Exactly solvable pieces for the spin-3/2 Heisenberg model on the pendant-spin fluorite net, J = (2/3, 3/4, 1)

Spins 3/2 sit on the infinite fluorite net with one extra site hanging from every site. Its 3D cell has six sites (A, B1, B2, C, D1, D2), and B1(−1,0,0) is B1 shifted by (−1,0,0) cells. Each cell's eleven bonds form three symmetry classes:
class 1, J₁ = 2/3: A–B1, A–B1(−1,0,0), A–B1(0,−1,0), A–B1(0,0,1), A–B2, A–B2(1,0,0), A–B2(0,1,0), A–B2(0,0,−1) (making a connected net)
class 2, J₂ = 3/4: A–C (to the pendant sites, making dimers)
class 3, J₃ = 1: B1–D2, B2–D1 (to the pendant sites, making dimers)
H = Σ J Sᵢ·Sⱼ counts each bond once, with ħ = 1. Bound the ground-state energy per site, e.

Decimal bounds are rounded outwards (lower ones down, upper ones up). Gaps and percentages come from the printed numbers.

Let cₖ be the mean of ⟨S·S⟩ over class k. The classes have 4/3, 1/6 and 1/3 bonds per site, so e = (8/9)c₁ + (1/8)c₂ + (1/3)c₃. An operator inequality on a small piece, averaged over its symmetry copies, constrains c₁, c₂ and c₃ in any state. Minimizing e under such constraints gives a lower bound. A piece's sites are numbered as listed, and a sum of spins shares its letter with its quantum number.

Single bonds allow −15/4 ≤ c₁, c₂, c₃ ≤ 9/4, so e ≥ −485/96, with the optimum c = (−15/4, −15/4, −15/4).

Stars.
(a) On the two-arm star {B1, A, D2}, K = S₂+S₃ and T = S₁+K give S₁·K = (1/2)T(T+1) − (1/2)K(K+1) − 15/8, with minimum −6 at (K, T) = (3, 3/2) (next −9/2 at (2, 1/2), then −7/2 at (3, 5/2)). Its bonds 1–2 (class 1) and 1–3 (class 3) give c₁ + c₃ ≥ −6, which the last optimum's −15/2 violates.
(b) On the three-arm star {A, B1, B2, C}, K = S₂+S₃+S₄ and T = S₁+K give S₁·K = (1/2)T(T+1) − (1/2)K(K+1) − 15/8, with minimum −33/4 at (K, T) = (9/2, 3) (next −27/4 at (7/2, 2), then −21/4 at (5/2, 1)). Its bonds 1–2, 1–3 (class 1) and 1–4 (class 2) give 2c₁ + c₂ ≥ −33/4, which the last optimum's −45/4 violates.
(c) The three-arm star {B1, A, D2, A(1,0,0)} has the levels of (b). Its bonds 1–2, 1–4 (class 1) and 1–3 (class 3) give 2c₁ + c₃ ≥ −33/4, which the last optimum's −45/4 violates.
By (a), (b) and (c), e = (1/36)(c₁ + c₃) + (1/8)(2c₁ + c₂) + (11/36)(2c₁ + c₃) ≥ −1/6 − 33/32 − 121/48 = −119/32, now at c = (−9/4, −15/4, −15/4).

Complete multipartite pieces.
(d) On the square {A, A(1,0,0), B1, B2(1,0,0)} (opposite corners first), K = S₁+S₂, L = S₃+S₄ and T = K+L give K·L = (1/2)T(T+1) − (1/2)L(L+1) − (1/2)K(K+1), with minimum −12 at (K, L, T) = (3, 3, 0) (next −11 at (3, 3, 1)). Its four bonds of class 1 give 4c₁ ≥ −12, which the last optimum's −9 satisfies.
They gain nothing, as c = (−9/4, −15/4, −15/4) still satisfies the one inequality kept for these pieces.

Trial states give upper bounds.
Put B1, B2 and C down and A, D1 and D2 up in every cell. Then 8 of 8, 1 of 1 and 2 of 2 bonds are antiparallel, so c = (−9/4, −9/4, −9/4) and e ≤ −97/32 = −3.03125.
On each antiparallel bond, with i up and j down, now apply exp(−2iθ SˣᵢSʸⱼ), and write s = sin θ, u = cos θ. These gates commute, and a partner of spin S shortens a site's mean spin by u^(2S). Summing 2S over a site's partners gives m = 27 (A), 15 (B1, B2) and 3 (C, D1, D2). With g = uᵐ⁻¹, a gated bond's ⟨S·S⟩ is multiplied by gᵢgⱼ + s(gᵢ + gⱼ):
  c₁ = −(9/4)u⁴⁰ − (9/4)su¹⁴ − (9/4)su²⁶
  c₂ = −(9/4)u²⁸ − (9/4)su² − (9/4)su²⁶
  c₃ = −(9/4)u¹⁶ − (9/4)su² − (9/4)su¹⁴
At s = 0.06, c ≈ (−2.3539, −2.4025, −2.4522) and e ≤ −3.2100.

Each row keeps the pieces above it, except in the last column. Gaps run from the exact fractions above to the −3.2100 of the gated state, relative to its magnitude.
pieces added | inequalities kept for these pieces (the strongest for each left side) | e ≥ | gap | e ≥ from these and single bonds
single bonds | 6 | −5.0521 | 57% | −5.0521
stars | 9 | −3.7188 | 16% | −3.7188
complete multipartite pieces | 1 | −3.7188 | 16% | −4.3855
The last column also rests on:
  for complete multipartite pieces, e = (1/8)c₂ + (1/3)c₃ + (2/9)(4c₁) ≥ −15/32 − 5/4 − 8/3 = −421/96
Of the inequalities kept in all rows together, six aren't printed above, as no bound in the table needs them.

So −3.7188 ≤ e ≤ −3.2100. The gated state leaves slack 1.1939 in (a), 1.1397 in (b) and 1.0900 in (c). Multiplied by 1/36, 1/8 and 11/36, that is 7%, 28% and 65% of the gap of 0.5088. With e ≤ −3.2100, the inequalities above force −3.000 ≤ c₁ ≤ −1.677; c₂ ≤ 1.654; c₃ ≤ −0.786.

Varying J₁ alone also uses:
  4c₁ + c₃ ≥ −51/4, from equal weights on the five-arm star {B1, A, D2, A(1,0,0), A(0,1,0), A(0,0,−1)}
  8c₁ ≥ −39/2, from equal weights on the eight-arm star {A, B1, B2, B1(−1,0,0), B1(0,−1,0), B1(0,0,1), B2(1,0,0), B2(0,1,0), B2(0,0,−1)}
  8c₁ + c₂ ≥ −87/4, from equal weights on the nine-arm star {A, B1, B2, C, B1(−1,0,0), B1(0,−1,0), B1(0,0,1), B2(1,0,0), B2(0,1,0), B2(0,0,−1)}
The bound is then a broken line:
J₁ | optimal c | e ≥
0 to 7/4 | (−9/4, −15/4, −15/4) | −55/32 − 3J₁
7/4 to 2 | (−39/16, −9/4, −3) | −41/32 − (13/4)J₁